Building a superpotential for a cored logarithmic potential, one function at a time

In the continuum in three dimensions, H = −∇² + V(r) (ħ = 1, mass ½), with V(r) = 0.5 ln(1 + r²). Bound the lowest level E with ℓ = 3 and with ℓ = 6 by factorizing H. Errors are relative to the kinetic energy.

Bounds are rounded outwards (lower ones down, upper ones up). Errors come from the printed numbers, unless stated otherwise.

For ℓ = 3 and any φ(r), let A = d/dr − 4/r + φ. On reduced radial functions H = A†A + L, where L = V + φ′ + 8φ/r − φ², so E ≥ inf L (Barta), as A†A ≥ 0. If the solution of Au = 0 has a finite norm and energy, it gives the upper bound ⟨L⟩. Maximizing inf L is a convex problem. Of 27 candidate terms, each step adds the one that does best and can be rounded and proved in interval arithmetic, with near ties going to the shorter formula. A few of the others, picked by rank, are compared with it, using unrounded and uncertified optima. The tables give each step's bounds, L at a few radii, and the time to round and prove the lower bound. Errors are measured from the middle of the node count's interval.

1. Alone, r/√(4 + r²) leaves an error of 8.8%. Using a constant instead would make it 1.3 times as large, and using r/(25 + r²) instead would make it 1.8 times as large. With φ = 0.7r/√(4 + r²), L = 0.5 ln(1 + r²) + 6.3/√(4 + r²) − 0.49r²/(4 + r²) − 0.7r²/(4 + r²)^(3/2) ≥ 2.258, tightest at r ≈ 5.6. Here u = r⁴ exp(−0.7√(4 + r²)).
2. Adding r/(400 + r²) removes 96% of the error. That gain would be 98% as large with r e^(−0.0025r²), under 1% with 1/√r and under 1% with a constant. With φ = 0.398r/√(4 + r²) + 22.63r/(400 + r²), L = 0.5 ln(1 + r²) + 3.582/√(4 + r²) − 0.158404r²/(4 + r²) − 0.398r²/(4 + r²)^(3/2) + 203.67/(400 + r²) − 18.01348r²/((400 + r²)√(4 + r²)) − 557.3769r²/(400 + r²)² ≥ 2.2989, tightest at r ≈ 5.6 and 8.5. Here u = r⁴ (400 + r²)^(−11.315) exp(−0.398√(4 + r²)).
3. Adding a constant removes 20% of the error. That gain would be 101% as large with 1/r (a longer formula, which leaves nearly the same error), 87% with r e^(−0.25r²) and 39% with r/√(25 + r²). With φ = 0.39r/√(4 + r²) + 23r/(400 + r²) + 0.0013, L = 0.0104/r − 0.00000169 + 0.5 ln(1 + r²) + 3.51/√(4 + r²) − 0.001014r/√(4 + r²) − 0.1521r²/(4 + r²) − 0.39r²/(4 + r²)^(3/2) + 207/(400 + r²) − 0.0598r/(400 + r²) − 17.94r²/((400 + r²)√(4 + r²)) − 575r²/(400 + r²)² ≥ 2.2992, tightest at r ≈ 5.0 and 9.1.
4. Adding 1/(10 + r) removes 94% of the error. That gain would be 75% as large with r/(25 + r²). With φ = 0.204r/√(4 + r²) − 3r/(400 + r²) + 1.388 − 13.66/(10 + r), φ′ = 0.816/(4 + r²)^(3/2) + 3(20 + r)(r − 20)/(400 + r²)² + 13.66/(10 + r)² and L ≥ 2.300315, tightest at r ≈ 4.2 and 7.3.
5. Adding r e^(−0.04r²) removes 88% of the error. That gain would be 82% as large with r/√(100 + r²). With φ = 0.198r/√(4 + r²) − 1.2r/(400 + r²) + 1.3251 − 12.9948/(10 + r) + 0.0016135r e^(−0.04r²), φ′ = 0.792/(4 + r²)^(3/2) + 1.2(20 + r)(r − 20)/(400 + r²)² + 12.9948/(10 + r)² + 0.00006454(25 − 2r²)e^(−0.04r²) and L ≥ 2.3003833, tightest at r ≈ 3.8 and 6.0.

A validated node count gives 2.300392334 < E < 2.300392335, with a kinetic energy near 0.484.
step | lower | error | upper | error | L(3) | L(4.5) | L(6.2) | L(8.1) | L(10) | time
1 | 2.258 | 8.8% | 2.3084 | 1.7% | 2.425 | 2.280 | 2.263 | 2.314 | 2.388 | 10 ms
2 | 2.2989 | 0.31% | 2.300413 | 0.0043% | 2.3167 | 2.3003 | 2.2991 | 2.2990 | 2.3001 | 50 ms
3 | 2.2992 | 0.25% | 2.300403 | 0.0022% | 2.3125 | 2.2996 | 2.2998 | 2.2995 | 2.2997 | 60 ms
4 | 2.300315 | 0.016% | 2.30039245 | 0.000024% | 2.300565 | 2.300328 | 2.300345 | 2.300348 | 2.300820 | 0.1 s
5 | 2.3003833 | 0.0019% | 2.3003923430 | 1.8×10⁻⁶% | 2.3003970 | 2.3003867 | 2.3003837 | 2.3003914 | 2.3004001 | 0.2 s

Refitting without one term multiplies the final unrounded error by 180 (r/√(4 + r²)), 4.3 (r/(400 + r²)), 120 (a constant), 120 (1/(10 + r)) and 8.6 (r e^(−0.04r²)). At step 5 the dual optimum (uncertified), the lowest-energy distribution that these terms can't rule out, puts probabilities 0.004, 0.190, 0.594 and 0.212 at r ≈ 2.10, 3.76, 6.15 and 9.08. Its ⟨r⟩ ≈ 6.30 and ⟨V⟩ ≈ 1.82 compare with the true 6.30 and 1.82.

For ℓ = 6, L = V + φ′ + 14φ/r − φ².

1. Alone, r/√(4 + r²) leaves an error of 5.7%. Using a constant instead would make it 1.1 times as large, and using 1/(50 + r) instead would make it 1.5 times as large. With φ = 0.7r/√(4 + r²), L = 0.5 ln(1 + r²) + 10.5/√(4 + r²) − 0.49r²/(4 + r²) − 0.7r²/(4 + r²)^(3/2) ≥ 2.799, tightest at r ≈ 9.8. Here u = r⁷ exp(−0.7√(4 + r²)).
2. Adding r/√(400 + r²) removes 97% of the error. That gain would be 99% as large with r/(25 + r²). With φ = 0.354r/√(4 + r²) + 0.7747r/√(400 + r²), L = 0.5 ln(1 + r²) + 5.31/√(4 + r²) + 11.6205/√(400 + r²) − 0.125316r²/(4 + r²) − 0.5484876r²/√(1600 + 404r² + r⁴) − 0.354r²/(4 + r²)^(3/2) − 0.60016009r²/(400 + r²) − 0.7747r²/(400 + r²)^(3/2) ≥ 2.82641, tightest at r ≈ 9.0 and 15. Here u = r⁷ exp(−0.7747√(400 + r²) − 0.354√(4 + r²)).
3. Adding r e^(−0.04r²) removes 75% of the error. That gain would be 82% as large with r/√(25 + r²). With φ = 0.36r/√(4 + r²) + 0.7618r/√(400 + r²) − 0.0075r e^(−0.04r²), φ′ = 1.44/(4 + r²)^(3/2) + 304.72/(400 + r²)^(3/2) + 0.0003(2r² − 25)e^(−0.04r²) and L ≥ 2.82699, tightest at r ≈ 7.6 and 12.

A validated node count gives 2.82717985 < E < 2.82717986, with a kinetic energy near 0.495.
step | lower | error | upper | error | L(5) | L(8.1) | L(10) | L(13) | L(20) | time
1 | 2.799 | 5.7% | 2.8326 | 1.1% | 3.044 | 2.817 | 2.800 | 2.836 | 3.000 | 10 ms
2 | 2.82641 | 0.16% | 2.827192 | 0.0025% | 2.8530 | 2.82678 | 2.82657 | 2.82671 | 2.83081 | 40 ms
3 | 2.82699 | 0.038% | 2.8271810 | 0.00023% | 2.83518 | 2.82703 | 2.82708 | 2.82702 | 2.83404 | 60 ms

At step 3 the dual optimum (uncertified), the lowest-energy distribution that these terms can't rule out, puts probabilities 0.37 and 0.63 at r ≈ 7.71 and 12.1. Its ⟨r⟩ ≈ 10.5 and ⟨V⟩ ≈ 2.33 compare with the true 10.5 and 2.33.

These factorizations alone put the excitation energy between 0.52659 and 0.52680.